Exactly solvable pieces for the spin-1/2 Heisenberg model on the stacked anisotropic triangular lattice, J = (1/2, 1, 1/4)

Spins 1/2 sit on the infinite stacked anisotropic triangular lattice (identical layers directly above each other). Its 3D cell has one site (A), and A(0,1,0) is A shifted by (0,1,0) cells. Each cell's four bonds form three symmetry classes:
class 1, J₁ = 1/2: A–A(0,1,0), A–A(1,−1,0) (in a layer, making sheets)
class 2, J₂ = 1: A–A(1,0,0) (in a layer, making chains)
class 3, J₃ = 1/4: A–A(0,0,1) (between layers, making chains)
H = Σ J Sᵢ·Sⱼ counts each bond once, with ħ = 1. Bound the ground-state energy per site, e.

Decimal bounds are rounded outwards (lower ones down, upper ones up). Gaps and percentages come from the printed numbers.

Let cₖ be the mean of ⟨S·S⟩ over class k. The classes have 2, 1 and 1 bonds per site, so e = c₁ + c₂ + (1/4)c₃. An operator inequality on a small piece, averaged over its symmetry copies, constrains c₁, c₂ and c₃ in any state. Minimizing e under such constraints gives a lower bound. A piece's sites are numbered as listed, and a sum of spins shares its letter with its quantum number.

Single bonds allow −3/4 ≤ c₁, c₂, c₃ ≤ 1/4, so e ≥ −27/16, with the optimum c = (−3/4, −3/4, −3/4).

Stars.
(a) On the four-arm star {A, A(1,0,0), A(−1,0,0), A(0,1,0), A(0,−1,0)}, K = S₂+S₃+S₄+S₅ and T = S₁+K give S₁·K = (1/2)T(T+1) − (1/2)K(K+1) − 3/8, with minimum −3/2 at (K, T) = (2, 3/2) (next −1 at (1, 1/2), then 0 at (0, 1/2)). Its bonds 1–4, 1–5 (class 1) and 1–2, 1–3 (class 2) give 2c₁ + 2c₂ ≥ −3/2, which the last optimum's −3 violates.
(b) The four-arm star {A, A(1,0,0), A(−1,0,0), A(0,0,1), A(0,0,−1)} has the levels of (a). Its bonds 1–2, 1–3 (class 2) and 1–4, 1–5 (class 3) give 2c₂ + 2c₃ ≥ −3/2, which the last optimum's −3 violates.
(c) On the six-arm star {A, A(1,0,0), A(−1,0,0), A(0,1,0), A(0,−1,0), A(1,−1,0), A(−1,1,0)}, K = S₂+…+S₇ and T = S₁+K give S₁·K = (1/2)T(T+1) − (1/2)K(K+1) − 3/8, with minimum −2 at (K, T) = (3, 5/2) (next −3/2 at (2, 3/2), then −1 at (1, 1/2)). Its bonds 1–4, 1–5, 1–6, 1–7 (class 1) and 1–2, 1–3 (class 2) give 4c₁ + 2c₂ ≥ −2, which the last optimum's −9/2 violates.
By (a), (b) and (c), e = (1/4)(2c₁ + 2c₂) + (1/8)(2c₂ + 2c₃) + (1/8)(4c₁ + 2c₂) ≥ −3/8 − 3/16 − 1/4 = −13/16, now at c = (−1/4, −1/2, −1/4).

Simplices.
(d) On the triangle {A, A(1,0,0), A(0,1,0)}, T = S₁+S₂+S₃ gives S₁·S₂ + S₁·S₃ + S₂·S₃ = (1/2)T(T+1) − 9/8, with minimum −3/4 at T = 1/2 (next 3/4 at 3/2). Its bonds 1–3, 2–3 (class 1) and 1–2 (class 2) give 2c₁ + c₂ ≥ −3/4, which the last optimum's −1 violates.
The new optimum also rests on a piece of an earlier kind.
(e) On the two-arm star {A, A(1,0,0), A(−1,0,0)}, K = S₂+S₃ and T = S₁+K give S₁·K = (1/2)T(T+1) − (1/2)K(K+1) − 3/8, with minimum −1 at (K, T) = (1, 1/2) (next 0 at (0, 1/2), then 1/2 at (1, 3/2)). Its two bonds of class 2 give 2c₂ ≥ −1, which the last optimum's −1 just meets.
By (e), (b) and (d), e = (1/8)(2c₂) + (1/8)(2c₂ + 2c₃) + (1/2)(2c₁ + c₂) ≥ −1/8 − 3/16 − 3/8 = −11/16, now at c = (−1/8, −1/2, −1/4).

Complete multipartite pieces gain nothing, as c = (−1/8, −1/2, −1/4) still satisfies all 4 inequalities kept for these pieces, which aren't listed here.

Pieces with weighted inner bonds.
(f) On the 7-site piece {A, A(1,0,0), A(−1,0,0), A(0,1,0), A(−1,1,0), A(0,−1,0), A(1,−1,0)}, K = S₄+S₅, L = S₆+S₇, M = S₂+S₃+K+L and T = S₁+M give 2S₁·M + S₆·S₇ + S₄·S₅ = T(T+1) − M(M+1) + (1/2)L(L+1) + (1/2)K(K+1) − 9/4, with minimum −7/2 at (K, L, M, T) = (0, 0, 1, 1/2), (0, 1, 2, 3/2) and (1, 1, 3, 5/2) (next −5/2 at (0, 1, 1, 1/2) and (1, 1, 2, 3/2)), up to swapping like groups of sites. Its bonds 1–4, 1–5, 1–6, 1–7 (class 1) and 1–2, 1–3, 4–5, 6–7 (class 2), counted with their weights, give 8c₁ + 6c₂ ≥ −7/2, which the last optimum's −4 violates.
By (b) and (f), e = (1/8)(2c₂ + 2c₃) + (1/8)(8c₁ + 6c₂) ≥ −3/16 − 7/16 = −5/8, now at c = (−1/16, −1/2, −1/4).

Trial states give upper bounds.
Point the spins in a plane, and turn them by 150°, 255° and 180° per cell along the three axes. Then c₁ = (1/4)cos 105°, c₂ = (1/4)cos 150° and c₃ = (1/4)cos 180°, so e ≤ −0.3437.
Put A up, reversing with each step along the first or third axis. Then 1 of 2, 1 of 1 and 1 of 1 bonds are antiparallel, so c = (0, −1/4, −1/4) and e ≤ −5/16 = −0.3125.
On each antiparallel bond of class 2, with i up and j down, now apply exp(−2iθ SˣᵢSʸⱼ), and write s = sin θ, u = cos θ. These gates commute, and a partner of spin S shortens a site's mean spin by u^(2S). Summing 2S over a site's partners gives m = 2. With g = uᵐ⁻¹, a gated bond's ⟨S·S⟩ is multiplied by gᵢgⱼ + s(gᵢ + gⱼ), and any other's by u^(2S) for each partner that its ends don't share:
  c₁ = 0
  c₂ = −(1/4)u² − (1/2)su
  c₃ = −(1/4)u⁴
At s = 0.46, c ≈ (0, −0.4013, −0.1554) and e ≤ −0.4401.
Or isolate the bond {A, A(1,0,0)}, repeated by (1,1,0), (1,−1,0) and (0,0,1). Rotation-averaged ground states make all other bonds vanish. So e ≤ (−3/4)/2 = −3/8 = −0.375.

Each row keeps the pieces above it, except in the last column. Gaps run from the exact fractions above to the −0.4401 of the gated state, relative to its magnitude.
pieces added | inequalities kept for these pieces (the strongest for each left side) | e ≥ | gap | e ≥ from these and single bonds
single bonds | 6 | −1.6875 | 283% | −1.6875
stars | 18 | −0.8125 | 85% | −0.8125
simplices | 1 | −0.6875 | 56% | −0.9375
complete multipartite pieces | 4 | −0.6875 | 56% | −1.1250
pieces with weighted inner bonds | 47 | −0.6250 | 42% | −0.6250
The last column also rests on:
  4c₁ ≥ −2, from equal weights on the square {A, A(1,0,0), A(0,1,0), A(1,−1,0)} (opposite corners first)
  2c₁ + 2c₂ ≥ −2, from equal weights on the square {A, A(0,1,0), A(1,0,0), A(−1,1,0)} (opposite corners first)
  2c₂ + 2c₃ ≥ −2, from equal weights on the square {A, A(1,0,1), A(1,0,0), A(0,0,1)} (opposite corners first)
  4c₁ + 5c₂ ≥ −11/4, from weights 2 (1–2, 1–3, 1–4, 1–5) and 1 (4–5) on the 5-site piece {A, A(1,0,0), A(−1,0,0), A(0,1,0), A(−1,1,0)}
  8c₁ + 6c₂ + 4c₃ ≥ −9/2, from weights 2 (1–2, 1–3, 1–4, 1–5, 1–6, 1–7, 1–8, 1–9) and 1 (6–7, 8–9) on the 9-site piece {A, A(1,0,0), A(−1,0,0), A(0,0,1), A(0,0,−1), A(0,1,0), A(−1,1,0), A(0,−1,0), A(1,−1,0)}
  for simplices, e = (1/2)c₂ + (1/4)c₃ + (1/2)(2c₁ + c₂) ≥ −3/8 − 3/16 − 3/8 = −15/16
  for complete multipartite pieces, e = (1/16)(4c₁) + (3/8)(2c₁ + 2c₂) + (1/8)(2c₂ + 2c₃) ≥ −1/8 − 3/4 − 1/4 = −9/8
  for pieces with weighted inner bonds, e = (1/8)(4c₁ + 5c₂) + (1/16)(8c₁ + 6c₂ + 4c₃) ≥ −11/32 − 9/32 = −5/8
Of the inequalities kept in all rows together, 59 aren't printed above, as no bound in the table needs them.

So −0.6250 ≤ e ≤ −0.4401. The gated state leaves slack 0.3866 in (b) and 1.0922 in (f). Multiplied by 1/8 and 1/8, that is 26% and 74% of the gap of 0.1849. With e ≤ −0.4401, single bonds and the lettered inequalities force −0.498 ≤ c₁ ≤ 0.123; −0.500 ≤ c₂ ≤ 0.245.